A random-field ferromagnet on the checkerboard lattice, repeating every 18 sites

The infinite checkerboard lattice consists of the integer points (x, y) with x + y odd, with metric R² = x² + y². Only symmetries that also keep the grid of points with x and y both even count. Spins σ = ±1 have H = −Σ J σσ′ − Σ η σ, with bonds on the pairs at R² = 2 and those at 4 with a grid point at their midpoint. The couplings have periods (6,0) and (0,6). A cell's sites are a (1,0), b (3,0), c (5,0), d (0,1), e (2,1), f (4,1), g (1,2), h (3,2), i (5,2), j (0,3), k (2,3), l (4,3), m (1,4), n (3,4), o (5,4), p (0,5), q (2,5), r (4,5). Two letters name a bond, which may cross into the next cell. Unless listed, J = 1 and η = 0.

Sample 1: η = −1 on a, m; η = −2 on q; η = −3 on b, f, o; η = −4 on p; η = 4 on h, l; η = −5 on i; η = 6 on j, n.
Sample 2: η = −1 on r; η = 1 on n; η = −2 on l; η = −5 on b; η = 5 on k, q; η = −6 on o; η = 6 on m.
Sample 3: η = 1 on e, g, r; η = −2 on b; η = 2 on i; η = −3 on h; η = 4 on n, p; η = −5 on m.
Sample 4: η = 1 on h; η = −3 on n; η = −4 on a; η = 4 on q; η = 5 on b; η = −6 on i; η = 6 on g, k.

Bound each sample's ground-state energy per cell, E₀, over all configurations of the infinite lattice.

Per cell, E = −S + 2W, where S is the sum of the strengths |J| and |η|, and W is that sum over the broken (positive) terms. A path of bonds between opposite fields, written [a…b], must break a bond or an end's field. If such paths are weighted so that those through each term add to at most its strength, their total weight is at most W. Those tried here repeat no letter and have at most 6 terms.

Sample 1 has S = 96. Its shortest candidates have 3 terms ([fh], [fl], [hi], [ij], [il], [jm], [jo], [jp], [lo], [mn], [no], [nq]), and the best weights give W ≥ 11. Breaking fh, fl, hi, ij, il, jo, jp, lo, no, nq, m in every cell (a single letter is a field) would pay for these, but gives [adj] no break. Allowing up to 4, 5 terms (66, 316 candidates) gives 19, 20.
The certificate puts weight 1 on [fl], [hi], [ij], [jo], [jp], [lo], [mn], [nq], [no], [aeh], [brn], [fhl], [frl], [hkq], [iln], [igj], [jmp], [jdp], [bekn], [hgdi]. So E₀ ≥ −96 + 2·20 = −56.
Setting σ = +1 only on j, n breaks dj, gj, ij, jm, jo, jp, kn, ln, mn, no, nq, nr, h, l, so W = 20 and E₀ = −56. The shortest paths proved 55% of W. A ground state can break terms with spare strength only at zero density, and here these are ab, ac, ad, ap, aq, bc, bf, bq, cd, cf, cp, cr, eg, eq, fi, gk, km, mo, mq, op, or, b, p.

Sample 2 has S = 85. Its shortest candidates have 3 terms ([bq], [ln], [mo], [no], [nr]), and the best weights give W ≥ 3. Breaking bq, mo, n in every cell would pay for these, but gives [bek] no break. Allowing up to 4, 5 terms (36, 170 candidates) gives 10, 12.
The certificate puts weight 1 on [bq], [ln], [mo], [beq], [knr], [mpo], [mjo], [onq], [bfhk], [bcaq], [baek], [kghl]. So E₀ ≥ −85 + 2·12 = −61.
Setting σ = +1 only on k, m, n, q breaks aq, bq, ek, eq, gk, hk, jm, ln, mo, mp, no, nr, so W = 12 and E₀ = −61. The shortest paths proved 25% of W.

Sample 3 has S = 77. Its shortest candidates have 3 terms ([be], [br], [eh], [gh], [hi], [mn], [mp]), and the best weights give W ≥ 6. Breaking br, gh, hi, mn, mp, e in every cell would pay for these, but gives [beg] no break. Allowing up to 4 terms (41 candidates) gives 10.
The certificate puts weight 1 on [be], [br], [gh], [hi], [mp], [mn], [hln], [mjp], [mkn], [mon]. So E₀ ≥ −77 + 2·10 = −57.
Setting σ = +1 on the whole cell breaks b, h, m, so W = 10 and E₀ = −57. The shortest paths proved 60% of W.

Sample 4 has S = 89. Its shortest candidates have 3 terms ([ab], [aq], [gi], [hi], [kn], [nq]), and the best weights give W ≥ 6. Breaking ab, aq, gi, hi, kn, nq in every cell would pay for these, but gives [adg] no break. Allowing up to 4 terms (34 candidates) gives 13.
The certificate puts weight 1 on [aq], [ab], [gi], [kn], [nq], [aeb], [acb], [bfi], [gji], [gdi], [ghi], [hli], [kmn]. So E₀ ≥ −89 + 2·13 = −63.
Setting σ = +1 on the whole cell breaks a, i, n, so W = 13 and E₀ = −63. The shortest paths proved 46% of W.

All this took 0.2 s, with the cell's paths already listed.